# Onsager's bound, improved by the squares of the random-phase approximation: two C–N σ bonds and one lone pair of trimethylamine with the three bonds at N each 32° out of plane

Trimethylamine (C₃H₉N, SMILES CN(C)C, with its heavy atoms numbered from the left), with the three bonds at N each 32° out of plane. Bond lengths in Å: C1–N, N–C3 1.45. We keep 6 electrons in 5 delocalized RHF/6-31G orbitals, named by their main parts, and freeze the other 28. Filled in the mean field: 1 = σ(C1–N) + σ(N–C3) + sp(N), 2 = σ(C1–N) − σ(N–C3), 3 = sp(N). Empty: 4 = σ*(C1–N) − σ*(N–C3), 5 = σ*(C1–N) + σ*(N–C3). The exchange integrals (pq|pq) listed below are rounded up, to keep the repulsion positive.

H = Σ h_pq E_pq + ½ Σ (pq|rs) (E_pq E_rs − δ_qr E_ps), where E_pq = a†_p↑ a_q↑ + a†_p↓ a_q↓. It is defined by these rounded integrals, in units of 10 millihartree, with h_pq = h_qp and (pq|rs) = (qp|rs) = (rs|pq). Any others are zero.
h11 = −377, h22 = −322, h33 = −314, h44 = −240, h55 = −243, h13 = −5, h14 = 54, h25 = 49, h34 = −13
(11|11) = 68, (11|22) = 58, (11|33) = 54, (11|44) = 60, (11|55) = 56, (22|22) = 57, (22|33) = 51, (22|44) = 53, (22|55) = 55, (33|33) = 66, (33|44) = 48, (33|55) = 52, (44|44) = 57, (44|55) = 53, (55|55) = 56
(12|12) = 14, (13|13) = 8, (14|14) = 13, (15|15) = 6, (23|23) = 4, (24|24) = 6, (25|25) = 14, (34|34) = 4, (35|35) = 5, (45|45) = 11
(11|13) = −1, (11|14) = −14, (11|25) = −7, (11|34) = 1, (22|13) = −1, (22|14) = −7, (22|25) = −7, (22|34) = 1, (33|13) = 7, (33|14) = −11, (33|25) = −14, (33|34) = 5, (44|13) = −3, (44|14) = −10, (44|25) = −4, (44|34) = 1, (55|14) = −7, (55|25) = −8, (55|34) = 1
(12|15) = 1, (12|24) = 4, (12|35) = −6, (12|45) = 10, (13|14) = −2, (13|25) = −5, (14|25) = 9, (14|34) = −3, (15|23) = −3, (15|24) = 5, (15|45) = 3, (23|24) = −2, (23|35) = −2, (23|45) = −2, (24|35) = −2, (24|45) = 5, (25|34) = −4, (35|45) = −4

Proved bounds are rounded outwards, the gaps between them come from the printed numbers, and a number after “at most” is rounded up. Means, estimates and other approximate numbers below are rounded one at a time, so a list of them can miss its exact total in the last digit, and one that shows as zero may just be small. The bounds and gains that are used to compare choices come from unrounded coefficients, so a proof with rounded ones can differ from them. Choices that are combined are tuned again together, so their gains do not simply add.

The aim is to bound the lowest energy E of 6 electrons from below, by writing H as nonnegative operators plus a one-electron operator. Write E12 for E_pq with p = 1 and q = 2, n1 = E11, T12 = E12 + E21 and |A|² = A†A.

## The repulsion as a sum of squares

Measure the densities from their mean-field values: δn1 = n1 − 2, δn2 = n2 − 2, δn3 = n3 − 2, δn4 = n4 and δn5 = n5. Let X_pq be δn_p for p = q and T_pq for p < q, and W = ½ Σ (pq|rs) X_pq X_rs, summed over p ≤ q and r ≤ s. Then H − W = Σ h_pq E_pq + J − S. Here J is the mean field's Hartree potential less its Hartree energy, and S = ½ Σ (pr|rq) E_pq is the self-interaction:
J = −1034 + 360 n1 + 332 n2 + 342 n3 + 322 n4 + 326 n5 + 10 T13 − 64 T14 − 56 T25 + 14 T34
S = 54.5 n1 + 47.5 n2 + 43.5 n3 + 45.5 n4 + 46 n5 + 1.5 T13 − 8.5 T14 − 5.5 T25 − T34

Completing the square in each X in turn (a Cholesky factorization) writes W as a sum of squares of Hermitian operators, whose weights are all positive: δn1 34, δn2 3.8, δn3 9.9, δn4 1.8, δn5 0.74, T12 7.0, T13 1.8, T14 3.0, T15 3.0, T23 1.2, T24 0.52, T25 0.75, T34 0.59, T35 0.50, T45 1.2. Dropping W, as Onsager did, leaves
H ≥ −1034 − 71.5 n1 − 37.5 n2 − 15.5 n3 + 36.5 n4 + 37 n5 + 3.5 T13 − 1.5 T14 − 1.5 T25 + 2 T34
A one-electron operator is least when the lowest eigenvectors of its matrix are filled with two electrons each. Its eigenvalues, rounded down, are −71.75, −37.54, −15.36, 36.59 and 37.03, so E ≥ −1034 − 2·71.75 − 2·37.54 − 2·15.36 = −1283.3. Here and below, weights and slacks are shown rounded, but the weights' signs and the bounds on the eigenvalues were checked in exact arithmetic.

## A trial state

H is small enough to diagonalize numerically, so we use the ground state and its energy to choose a short trial state, allowing up to seven configurations and 26 determinants in all. For an upper bound, mix these configurations, where |↑↓2↑↓⟩ means a†_1↑ a†_2↓ a†_3↑ a†_3↓ a†_4↑ a†_5↓ acting on the vacuum, and so on:
φ1 = |22200⟩
φ2 = |20202⟩
φ3 = |↑↑2↓↓⟩ + |↑↓2↑↓⟩ − 2|↑↓2↓↑⟩ − 2|↓↑2↑↓⟩ + |↓↑2↓↑⟩ + |↓↓2↑↑⟩
φ4 = |02220⟩
φ5 = |2↑↑↓↓⟩ − 2|2↑↓↑↓⟩ + |2↑↓↓↑⟩ + |2↓↑↑↓⟩ − 2|2↓↑↓↑⟩ + |2↓↓↑↑⟩
φ6 = |20220⟩
φ7 = |22002⟩
The determinant |22200⟩ has the energy −2·377 − 2·322 − 2·314 + 68 + 57 + 66 + 4·58 + 4·54 + 4·51 − 2·14 − 2·8 − 2·4 = −1235. By the Slater–Condon rules, the lower triangle of ⟨φi|H + 1235|φj⟩ is
φ1: 0
φ2: 14, 167
φ3: −54, 6, 2748
φ4: 13, 0, 6, 243
φ5: −24, −12, 18, 0, 1950
φ6: 6, 11, 60, 14, 12, 162
φ7: 5, 4, 0, 0, 12, 0, 140
Take ψ = 100 φ1 − 8 φ2 + 2 φ3 − 5 φ4 + φ5 − 3 φ6 − 3 φ7. Then ⟨ψ|H + 1235|ψ⟩ = −35749 and ⟨ψ|ψ⟩ = 10167, so E ≤ −1235 − 35749/10167 ≤ −1238.51.

## Where the slack is

Dropping W treats every X as if it could stay at zero. But in |22200⟩ a transition density T_ia, from an orbital i to an emptier orbital a, has ⟨T_ia²⟩ = n_i − n_a, so the loss should be near ½ Σ (n_i − n_a)(ia|ia) = 13 + 6 + 6 + 14 + 4 + 5 = 48. The bounds are in fact about 44.79 apart, of which ⟨W⟩ in ψ is 41.76, and 3.02 is the one-electron operator's mean in ψ above its minimum. Rounding accounts for the remaining 0.01.

## Squares that nearly vanish on the ground state

The de-excitation E_ia gives zero on the mean-field state, so a square built around it wastes little. With a little T_ia added, w E_ia + c T_ia = (w + c) E_ia + c E_ai has the form of an annihilation operator of the random-phase approximation. For any C = Σ c_pq X_pq and w > 0,
|w E_ia + C|²/w = w E_ai E_ia + ½ (T_ia C + C T_ia) + C²/w + ½ [E_ai − E_ia, C].
The two middle terms come out of W. The commutator is a one-electron operator, by [E_pq, E_rs] = δ_qr E_ps − δ_ps E_rq. The first term has to be paid for by the gap between the two orbitals' levels, which are the coefficients of n_i and n_a in the bound on H above. The operator E_ai E_ia is at most 2, and vanishes if a is empty or i is full, so for any split w = u + v with u, v ≥ 0,
2u (2 − n_i) + 2v n_a − w E_ai E_ia ≥ 0.
Subtracting this from H raises level i by 2u and lowers level a by 2v. For an estimate take C = c T_ia alone. It uses up the term ½ K T_ia² of W, where K = (ia|ia), when c + c²/w = K/2, and its commutator c (n_a − n_i) then gains c for each electron that i has more than a. The levels meet when 2w + 2c reaches their gap Δ, which gives c = KΔ/(2K + 2Δ).

| excitation i → a | K | Δ | c | w | estimated gain |
| --- | --- | --- | --- | --- | --- |
| 1 → 4 | 13 | 108 | 5.8 | 48.2 | 11.6 |
| 1 → 5 | 6 | 108.5 | 2.84 | 51.4 | 5.7 |
| 2 → 4 | 6 | 74 | 2.8 | 34.2 | 5.6 |
| 2 → 5 | 14 | 74.5 | 5.9 | 31.4 | 11.8 |
| 3 → 4 | 4 | 52 | 1.86 | 24.1 | 3.7 |
| 3 → 5 | 5 | 52.5 | 2.3 | 24.0 | 4.6 |

Excitations that share an orbital have to share its distance from the Fermi level, so begin with the best set that share none, leaving out any that gains under a tenth as much as the largest. That is 1 → 4 and 2 → 5, for an estimated gain of 23.4. Once T_ia² is used up, W can stay positive only if its other terms with T_ia go too. So each further X_pq enters C with about (ia|pq)/(1 + 2c/w), less whatever any other squares already take of that coupling. Since all the levels have to fit around one Fermi level, we take w and its split into u and v from a numerical optimization of every coefficient, and then tune them to suit this rule for C.

For 1 → 4 take u = 48 and v = 0:
192 − 96 n1 − 48 E41E14 ≥ 0
|48 E14 + C14|²/48 ≥ 0, with C14 = 5.61 T14 − 10.8 δn1 − 5 δn2 − 7.6 δn3 − 7.8 δn4 − 4.9 δn5 − 1.1 T13 + 4.54 T25 − 2 T34
½ [E41 − E14, C14] = −5.61 n1 + 5.61 n4 + T13 − 1.5 T14 − 0.55 T34

For 2 → 5 take u = 25 and v = 0.1:
100 − 50 n2 + 0.2 n5 − 25.1 E52E25 ≥ 0
|25.1 E25 + C25|²/25.1 ≥ 0, with C25 = 5.4 T25 − 3.5 δn1 − 4.2 δn2 − 8.8 δn3 − 1.8 δn4 − 4.9 δn5 − 3.3 T13 + 2.37 T14 − 2.5 T34
½ [E52 − E25, C25] = −5.4 n2 + 5.4 n5 + 0.35 T25

Subtract all these nonnegative operators from H. An exact Cholesky factorization confirms that what remains of W is still a sum of squares. Its terms in the T_ia² are roughly
0.011 T14² + 3.0 T15² + 3.0 T24² + 0.0088 T25² + 1.7 T34² + 2.5 T35²
Dropping it leaves
H ≥ −1326 + 30.11 n1 + 17.9 n2 − 15.5 n3 + 30.89 n4 + 31.4 n5 + 2.5 T13 − 1.85 T25 + 2.55 T34
Its eigenvalues, rounded down, are −15.78, 17.65, 30.22, 31.05 and 31.64, so E ≥ −1326 − 2·15.78 + 2·17.65 + 2·30.22 = −1261.82.

The lower bound is at most 23.31 below the upper bound. Evaluating each nonnegative part in ψ shows where that slack lies.

| part | slack |
| --- | --- |
| the bound on E41E14 | 0.35 |
| the square for 1 → 4 | 0.51 |
| the bound on E52E25 | 0.48 |
| the square for 2 → 5 | 0.86 |
| what remains of W | 19.84 |
| the one-electron part | 1.27 |

## What to add next

- A square for another excitation takes its exchange integral out of W, but competes for the same gaps.
- The bound on E_ai E_ia is loose when both electrons have moved from i to a. Squares of pair operators can put that slack to use. A plain square leaves a loss of K − 2c = K²/(K + Δ), which is roughly twice the pair's true correlation energy, so they should win back about half of that.
- Any sum q of the δn is an integer, so q(q + 1) ≥ 0 and q(q − 1) ≥ 0. Subtracting a multiple of the first spends some of W to lower those orbitals' levels, and of the second to raise them, which can leave more room for u and v.
- A leftover term in T_ia lets the one-electron part mix i and a without paying any repulsion. Centring the squares on another density adds that density's potential, which can cancel the term.

With every coefficient optimized numerically, the inequalities used so far would give about −1261.67. The table has a selection of candidates. The last column is how much each candidate would add to that, optimized in the same way (computed, not proved).

| candidate | evidence | gain |
| --- | --- | --- |
| a square for 1 → 5 | what remains of W's T15² term is 5.9 in ψ, and level 5 is now 1.3 above level 1 | 4.29 |
| a square for 2 → 4 | what remains of W's T24² term is 5.6 in ψ, and level 4 is now 13.0 above level 2 | 4.38 |
| a square for 3 → 4 | what remains of W's T34² term is 3.3 in ψ, and level 4 is now 46.4 above level 3 | 3.33 |
| a square for 3 → 5 | what remains of W's T35² term is 4.7 in ψ, and level 5 is now 46.9 above level 3 | 4.90 |
| pair squares for 1 → 4 | ½ K²/(K + Δ) ≈ 0.70 | 0.48 |
| pair squares for 2 → 5 | ½ K²/(K + Δ) ≈ 1.11 | 0.87 |
| a downward shift of level 1 | now at 30.1 | 0.01 |
| an upward shift of level 4 | now at 30.9 | 0.01 |
| new centres | T25 has the coefficient −1.9, and level 5 is now 13.5 above level 2 | 0.90 |

Go through the best candidates in order of gain, keeping each that still adds enough to those already kept, up to three now and two more in a second and last round. What counts as enough is set afresh in each round, from its best gain and the distance to the upper bound. Take a square for 3 → 5, a square for 2 → 4 and a square for 1 → 5, for a bound of about −1248.99.

After that the others would add: a square for 3 → 4, 2.77; pair squares for 1 → 4, 0.70; pair squares for 2 → 5, 0.95; a downward shift of level 1, 0.02; an upward shift of level 4, 0.02; new centres, 0.17.

Take a square for 3 → 4 as well, for a bound of about −1246.22.

## The improved proof

Start again from Onsager's form of H, with new weights and with operators D in place of the C. The weights are found as before, and the D follow the same rule as the C. With that rule and the rounding, the proof can fall short of the optimized bound.

For 1 → 4 take u = 29 and v = 0:
116 − 58 n1 − 29 E41E14 ≥ 0
|29 E14 + D14|²/29 ≥ 0, with D14 = 5.21 T14 − 9.8 δn1 − 4.4 δn2 − 6.4 δn3 − 7.1 δn4 − 4.3 δn5 − 0.9 T13 + 3.71 T25 − 1.47 T34
½ [E41 − E14, D14] = −5.21 n1 + 5.21 n4 + 0.735 T13 − 1.35 T14 − 0.45 T34

For 2 → 5 take u = 20 and v = 0:
80 − 40 n2 − 20 E52E25 ≥ 0
|20 E25 + D25|²/20 ≥ 0, with D25 = 5.13 T25 − 3 δn1 − 3.9 δn2 − 7.9 δn3 − 1.4 δn4 − 4.6 δn5 − 3.2 T13 + 2.56 T14 − 1.76 T34
½ [E52 − E25, D25] = −5.13 n2 + 5.13 n5 + 0.35 T25

For 3 → 5 take u = 9 and v = 0:
36 − 18 n3 − 9 E53E35 ≥ 0
|9 E35 + D35|²/9 ≥ 0, with D35 = 2 T35 − 3.9 T12 + 0.06 T15 − 1.5 T23 − 0.71 T24 − 2.5 T45
½ [E53 − E35, D35] = −2 n3 + 2 n5 − 0.03 T13 − 0.75 T25 + 1.25 T34

For 2 → 4 take u = 8.3 and v = 0.2:
33.2 − 16.6 n2 + 0.4 n4 − 8.5 E42E24 ≥ 0
|8.5 E24 + D24|²/8.5 ≥ 0, with D24 = 2.07 T24 + 2.2 T12 + 1.31 T15 − 1.1 T23 − 0.67 T35 + 2.8 T45
½ [E42 − E24, D24] = −2.07 n2 + 2.07 n4 + 1.1 T14 − 1.4 T25 − 0.55 T34

For 1 → 5 take u = 15 and v = 0:
60 − 30 n1 − 15 E51E15 ≥ 0
|15 E15 + D15|²/15 ≥ 0, with D15 = 2.4 T15 + 0.3 T12 − 2 T23 + 2.31 T24 + 0.09 T35 + 1.7 T45
½ [E51 − E15, D15] = −2.4 n1 + 2.4 n5 − 0.045 T13 − 0.85 T14 + 0.15 T25

For 3 → 4 take u = 7.9 and v = 0:
31.6 − 15.8 n3 − 7.9 E43E34 ≥ 0
|7.9 E34 + D34|²/7.9 ≥ 0, with D34 = 1.48 T34 − 0.4 δn1 − 0.1 δn2 + 2.1 δn3 − 0.2 δn5 − 0.5 T13 − 0.4 T14 − 0.7 T25
½ [E43 − E34, D34] = −1.48 n3 + 1.48 n4 + 0.2 T13 − 0.25 T14 + 1.05 T34

Subtract all these nonnegative operators from H. An exact Cholesky factorization confirms that what remains of W is still a sum of squares. Its terms in the T_ia² are roughly
0.0061 T14² + 0.014 T15² + 0.014 T24² + 0.018 T25² + 0.013 T34² + 0.0022 T35²
Dropping it leaves
H ≥ −1390.8 + 24.11 n1 + 26.3 n2 + 21.78 n3 + 27.34 n4 + 27.47 n5 + 2.64 T13 − 0.15 T14 + 0.15 T25 + 0.7 T34
Its eigenvalues, rounded down, are 19.99, 25.79, 26.28, 27.44 and 27.48, so E ≥ −1390.8 + 2·19.99 + 2·25.79 + 2·26.28 = −1246.68.

The lower bound is at most 8.17 below the upper bound. Evaluating each nonnegative part in ψ shows where that slack lies.

| part | slack |
| --- | --- |
| the bound on E41E14 | 0.21 |
| the square for 1 → 4 | 1.03 |
| the bound on E52E25 | 0.38 |
| the square for 2 → 5 | 1.08 |
| the bound on E53E35 | 0.04 |
| the square for 3 → 5 | 0.76 |
| the bound on E42E24 | 0.33 |
| the square for 2 → 4 | 1.22 |
| the bound on E51E15 | 0.29 |
| the square for 1 → 5 | 1.43 |
| the bound on E43E34 | 0.03 |
| the square for 3 → 4 | 0.60 |
| what remains of W | 0.44 |
| the one-electron part | 0.34 |
| rounding of the total and of the rows above | −0.01 |

## Result

So −1246.68 ≤ E ≤ −1238.51 is proved for this Hamiltonian. The window is 8.17 wide (about 82 millihartree), against the 3.51 by which the upper bound lies below the mean-field determinant. Diagonalizing in floating point gives E ≈ −1238.94, which isn't part of the proof.

# The same method for two C–N σ bonds and one lone pair of trimethylamine with the three bonds at N each 40° out of plane

Trimethylamine (C₃H₉N, SMILES CN(C)C, with its heavy atoms numbered from the left), with the three bonds at N each 40° out of plane. Bond lengths in Å: C1–N, N–C3 1.45. We keep 6 electrons in 5 delocalized RHF/6-31G orbitals, named by their main parts, and freeze the other 28. Filled in the mean field: 1 = σ(C1–N) + σ(N–C3) + sp(N), 2 = σ(C1–N) − σ(N–C3), 3 = sp(N). Empty: 4 = σ*(C1–N) + σ*(N–C3), 5 = σ*(C1–N) − σ*(N–C3).

H = Σ h_pq E_pq + ½ Σ (pq|rs) (E_pq E_rs − δ_qr E_ps), where E_pq = a†_p↑ a_q↑ + a†_p↓ a_q↓. It is defined by these rounded integrals, in millihartree, with h_pq = h_qp and (pq|rs) = (qp|rs) = (rs|pq). Any others are zero.
h11 = −3797, h22 = −3202, h33 = −3140, h44 = −2425, h55 = −2425, h13 = −57, h15 = 527, h24 = 462, h35 = −134
(11|11) = 688, (11|22) = 583, (11|33) = 530, (11|44) = 556, (11|55) = 599, (22|22) = 568, (22|33) = 507, (22|44) = 545, (22|55) = 529, (33|33) = 647, (33|44) = 504, (33|55) = 474, (44|44) = 552, (44|55) = 528, (55|55) = 572
(12|12) = 125, (13|13) = 69, (14|14) = 51, (15|15) = 120, (23|23) = 35, (24|24) = 138, (25|25) = 54, (34|34) = 55, (35|35) = 39, (45|45) = 98
(11|13) = −13, (11|15) = −136, (11|24) = −65, (11|35) = 7, (22|13) = −2, (22|15) = −77, (22|24) = −74, (22|35) = 10, (33|13) = 74, (33|15) = −95, (33|24) = −135, (33|35) = 63, (44|13) = −2, (44|15) = −58, (44|24) = −59, (44|35) = 3, (55|13) = −31, (55|15) = −97, (55|24) = −32, (55|35) = 6
(12|14) = 6, (12|23) = 1, (12|25) = 29, (12|34) = −64, (12|45) = 91, (13|15) = −21, (13|24) = −61, (13|35) = 17, (14|23) = −32, (14|25) = 44, (14|34) = −1, (14|45) = 33, (15|24) = 89, (15|35) = −35, (23|25) = −16, (23|34) = −18, (23|45) = −20, (24|35) = −50, (25|34) = −25, (25|45) = 46, (34|45) = −45

The aim is to bound the lowest energy E of 6 electrons from below, by writing H as nonnegative operators plus a one-electron operator.

## The repulsion as a sum of squares

Measure the densities from their mean-field values: δn1 = n1 − 2, δn2 = n2 − 2, δn3 = n3 − 2, δn4 = n4 and δn5 = n5. Then H − W = Σ h_pq E_pq + J − S.
J = −10286 + 3602 n1 + 3316 n2 + 3368 n3 + 3210 n4 + 3204 n5 + 118 T13 − 616 T15 − 548 T24 + 160 T35
S = 526.5 n1 + 460 n2 + 422.5 n3 + 447 n4 + 441.5 n5 + 13 T13 − 77 T15 − 49.5 T24 − 6.5 T35

Completing the square in each X in turn (a Cholesky factorization) writes W as a sum of squares of Hermitian operators, whose weights are all positive: δn1 344, δn2 37, δn3 97, δn4 14, δn5 12, T12 63, T13 13, T14 25, T15 25, T23 7.4, T24 2.1, T25 1.9, T34 2.2, T35 1.4, T45 5.9. Dropping W, as Onsager did, leaves
H ≥ −10286 − 721.5 n1 − 346 n2 − 194.5 n3 + 338 n4 + 337.5 n5 + 48 T13 − 12 T15 − 36.5 T24 + 32.5 T35
Its eigenvalues, rounded down, are −726.1, −348, −192.1, 339.5 and 339.9, so E ≥ −10286 − 2·726.1 − 2·348 − 2·192.1 = −12818.4.

## A trial state

H is small enough to diagonalize numerically, so we use the ground state and its energy to choose a short trial state, allowing up to seven configurations and 26 determinants in all. For an upper bound, mix these configurations, where |↑↓2↑↓⟩ means a†_1↑ a†_2↓ a†_3↑ a†_3↓ a†_4↑ a†_5↓ acting on the vacuum, and so on:
φ1 = |22200⟩
φ2 = |20220⟩
φ3 = |↑↑2↓↓⟩ − 2|↑↓2↑↓⟩ + |↑↓2↓↑⟩ + |↓↑2↑↓⟩ − 2|↓↑2↓↑⟩ + |↓↓2↑↑⟩
φ4 = |02202⟩
φ5 = |2↑↑↓↓⟩ + |2↑↓↑↓⟩ − 2|2↑↓↓↑⟩ − 2|2↓↑↑↓⟩ + |2↓↑↓↑⟩ + |2↓↓↑↑⟩
φ6 = |22020⟩
φ7 = |20202⟩
The determinant |22200⟩ has the energy −2·3797 − 2·3202 − 2·3140 + 688 + 568 + 647 + 4·583 + 4·530 + 4·507 − 2·125 − 2·69 − 2·35 = −12353. By the Slater–Condon rules, the lower triangle of ⟨φi|H + 12353|φj⟩ is
φ1: 0
φ2: 138, 1526
φ3: 534, −12, 26142
φ4: 120, 0, −12, 2390
φ5: 300, 180, 240, 0, 18708
φ6: 55, 35, 0, 0, −120, 1421
φ7: 54, 98, −546, 125, −120, 0, 1492
Take ψ = 200 φ1 − 17 φ2 − 4 φ3 − 10 φ4 − 3 φ5 − 7 φ6 − 7 φ7. Then ⟨ψ|H + 12353|ψ⟩ = −1498579 and ⟨ψ|ψ⟩ = 40787, so E ≤ −12353 − 1498579/40787 ≤ −12389.7.

## Where the slack is

Dropping W treats every X as if it could stay at zero. But in |22200⟩ a transition density T_ia, from an orbital i to an emptier orbital a, has ⟨T_ia²⟩ = n_i − n_a, so the loss should be near ½ Σ (n_i − n_a)(ia|ia) = 51 + 120 + 138 + 54 + 55 + 39 = 457. The bounds are in fact about 428.7 apart, of which ⟨W⟩ in ψ is 390.7, and 38.0 is the one-electron operator's mean in ψ above its minimum.

## Squares that nearly vanish on the ground state

| excitation i → a | K | Δ | c | w | estimated gain |
| --- | --- | --- | --- | --- | --- |
| 1 → 4 | 51 | 1059.5 | 24.3 | 505 | 49 |
| 1 → 5 | 120 | 1059 | 54 | 476 | 108 |
| 2 → 4 | 138 | 684 | 57.4 | 285 | 115 |
| 2 → 5 | 54 | 683.5 | 25 | 317 | 50 |
| 3 → 4 | 55 | 532.5 | 25 | 241 | 50 |
| 3 → 5 | 39 | 532 | 18 | 248 | 36 |

Excitations that share an orbital have to share its distance from the Fermi level, so begin with the best set that share none, leaving out any that gains under a tenth as much as the largest. That is 1 → 5 and 2 → 4, for an estimated gain of 223. Once T_ia² is used up, W can stay positive only if its other terms with T_ia go too. So each further X_pq enters C with about (ia|pq)/(1 + 2c/w), less whatever any other squares already take of that coupling.

For 1 → 5 take u = 450 and v = 0:
1800 − 900 n1 − 450 E51E15 ≥ 0
|450 E15 + C15|²/450 ≥ 0, with C15 = 51.8 T15 − 106 δn1 − 56 δn2 − 64 δn3 − 42 δn4 − 77 δn5 − 10 T13 + 47.2 T24 − 23 T35
½ [E51 − E15, C15] = −51.8 n1 + 51.8 n5 + 11.5 T13 − 14.5 T15 − 5 T35

For 2 → 4 take u = 190 and v = 3:
760 − 380 n2 + 6 n4 − 193 E42E24 ≥ 0
|193 E24 + C24|²/193 ≥ 0, with C24 = 50.6 T24 − 28 δn1 − 41 δn2 − 80 δn3 − 33 δn4 − 10 δn5 − 39 T13 + 20.3 T15 − 30 T35
½ [E42 − E24, C24] = −50.6 n2 + 50.6 n4 − 4 T24

Subtract all these nonnegative operators from H. An exact Cholesky factorization confirms that what remains of W is still a sum of squares. Its terms in the T_ia² are roughly
26 T14² + 0.10 T15² + 0.18 T24² + 27 T25² + 28 T34² + 14 T35²
Dropping it leaves
H ≥ −12846 + 230.3 n1 + 84.6 n2 − 194.5 n3 + 281.4 n4 + 285.7 n5 + 36.5 T13 + 2.5 T15 − 32.5 T24 + 37.5 T35
Its eigenvalues, rounded down, are −200.5, 79.3, 232.8, 286.6 and 289.1, so E ≥ −12846 − 2·200.5 + 2·79.3 + 2·232.8 = −12622.8.

The lower bound is at most 233.1 below the upper bound.

| part | slack |
| --- | --- |
| the bound on E51E15 | 3.3 |
| the square for 1 → 5 | 5.6 |
| the bound on E42E24 | 4.4 |
| the square for 2 → 4 | 12.3 |
| what remains of W | 182.0 |
| the one-electron part | 25.5 |

## What to add next

With every coefficient optimized numerically, the inequalities used so far would give about −12620.7. The table has a selection of candidates. The last column is how much each candidate would add to that, optimized in the same way (computed, not proved).

| candidate | evidence | gain |
| --- | --- | --- |
| a square for 1 → 4 | what remains of W's T14² term is 50 in ψ, and level 4 is now 51 above level 1 | 36.7 |
| a square for 2 → 5 | what remains of W's T25² term is 49 in ψ, and level 5 is now 201 above level 2 | 42.8 |
| a square for 3 → 4 | what remains of W's T34² term is 51 in ψ, and level 4 is now 476 above level 3 | 51.8 |
| a square for 3 → 5 | what remains of W's T35² term is 27 in ψ, and level 5 is now 480 above level 3 | 32.4 |
| pair squares for 1 → 5 | ½ K²/(K + Δ) ≈ 6.1 | 4.1 |
| pair squares for 2 → 4 | ½ K²/(K + Δ) ≈ 11.6 | 10.4 |
| a downward shift of level 1 | now at 230 | 0.0 |
| an upward shift of level 4 | now at 281 | 0.0 |
| new centres | T24 has the coefficient −33, and level 4 is now 197 above level 2 | 18.5 |

Take a square for 3 → 4, a square for 2 → 5 and a square for 1 → 4, for a bound of about −12497.9.

After that the others would add: a square for 3 → 5, 27.0; pair squares for 1 → 5, 5.8; pair squares for 2 → 4, 10.5; a downward shift of level 1, 0.2; an upward shift of level 4, 0.1; new centres, 9.3.

Take a square for 3 → 5 as well, for a bound of about −12470.9.

## The improved proof

Start again from Onsager's form of H, with new weights and with operators D in place of the C.

For 1 → 5 take u = 290 and v = 0:
1160 − 580 n1 − 290 E51E15 ≥ 0
|290 E15 + D15|²/290 ≥ 0, with D15 = 48.6 T15 − 97 δn1 − 50 δn2 − 54 δn3 − 38 δn4 − 71 δn5 − 8 T13 + 40.3 T24 − 17.7 T35
½ [E51 − E15, D15] = −48.6 n1 + 48.6 n5 + 8.85 T13 − 13 T15 − 4 T35

For 2 → 4 take u = 150 and v = 0:
600 − 300 n2 − 150 E42E24 ≥ 0
|150 E24 + D24|²/150 ≥ 0, with D24 = 47.2 T24 − 25 δn1 − 38 δn2 − 69 δn3 − 31 δn4 − 8 δn5 − 35 T13 + 20.9 T15 − 19.9 T35
½ [E42 − E24, D24] = −47.2 n2 + 47.2 n4 − 3.5 T24

For 3 → 4 take u = 90 and v = 0:
360 − 180 n3 − 90 E43E34 ≥ 0
|90 E34 + D34|²/90 ≥ 0, with D34 = 21.5 T34 − 41 T12 + 0.4 T14 − 13 T23 − 9.3 T25 − 27 T45
½ [E43 − E34, D34] = −21.5 n3 + 21.5 n4 − 0.2 T13 − 6.5 T24 + 13.5 T35

For 2 → 5 take u = 73 and v = 2:
292 − 146 n2 + 4 n5 − 75 E52E25 ≥ 0
|75 E25 + D25|²/75 ≥ 0, with D25 = 18.3 T25 + 13 T12 + 11.7 T14 − 8 T23 − 7.7 T34 + 23 T45
½ [E52 − E25, D25] = −18.3 n2 + 18.3 n5 + 6.5 T15 − 11.5 T24 − 4 T35

For 1 → 4 take u = 130 and v = 0:
520 − 260 n1 − 130 E41E14 ≥ 0
|130 E14 + D14|²/130 ≥ 0, with D14 = 20.4 T14 + 2 T12 − 22 T23 + 20.3 T25 + 0.6 T34 + 20 T45
½ [E41 − E14, D14] = −20.4 n1 + 20.4 n4 − 0.3 T13 − 10 T15 + T24

For 3 → 5 take u = 69 and v = 0:
276 − 138 n3 − 69 E53E35 ≥ 0
|69 E35 + D35|²/69 ≥ 0, with D35 = 13.2 T35 − 8 δn1 − 4 δn2 + 28 δn3 − 7 δn4 − 3 δn5 + 5 T13 − 4.2 T15 − 9.1 T24
½ [E53 − E35, D35] = −13.2 n3 + 13.2 n5 + 2.1 T13 + 2.5 T15 + 15.5 T35

Subtract all these nonnegative operators from H. An exact Cholesky factorization confirms that what remains of W is still a sum of squares. Its terms in the T_ia² are roughly
0.072 T14² + 0.088 T15² + 0.15 T24² + 0.10 T25² + 0.071 T34² + 0.054 T35²
Dropping it leaves
H ≥ −13494 + 187.5 n1 + 165.5 n2 + 158.2 n3 + 248.9 n4 + 253.4 n5 + 37.55 T13 + 2 T15 − 16 T24 + 11.5 T35
Its eigenvalues, rounded down, are 131.9, 162.5, 211.6, 251.8 and 255.5, so E ≥ −13494 + 2·131.9 + 2·162.5 + 2·211.6 = −12482.

The lower bound is at most 92.3 below the upper bound.

| part | slack |
| --- | --- |
| the bound on E51E15 | 2.1 |
| the square for 1 → 5 | 9.8 |
| the bound on E42E24 | 3.4 |
| the square for 2 → 4 | 13.8 |
| the bound on E43E34 | 0.7 |
| the square for 3 → 4 | 9.1 |
| the bound on E52E25 | 3.4 |
| the square for 2 → 5 | 11.1 |
| the bound on E41E14 | 2.5 |
| the square for 1 → 4 | 12.2 |
| the bound on E53E35 | 0.4 |
| the square for 3 → 5 | 5.8 |
| what remains of W | 4.2 |
| the one-electron part | 13.8 |

## Result

So −12482.0 ≤ E ≤ −12389.7 is proved for this Hamiltonian. The window is 92.3 millihartree wide, against the 36.7 by which the upper bound lies below the mean-field determinant. Diagonalizing in floating point gives E ≈ −12393.4, which isn't part of the proof.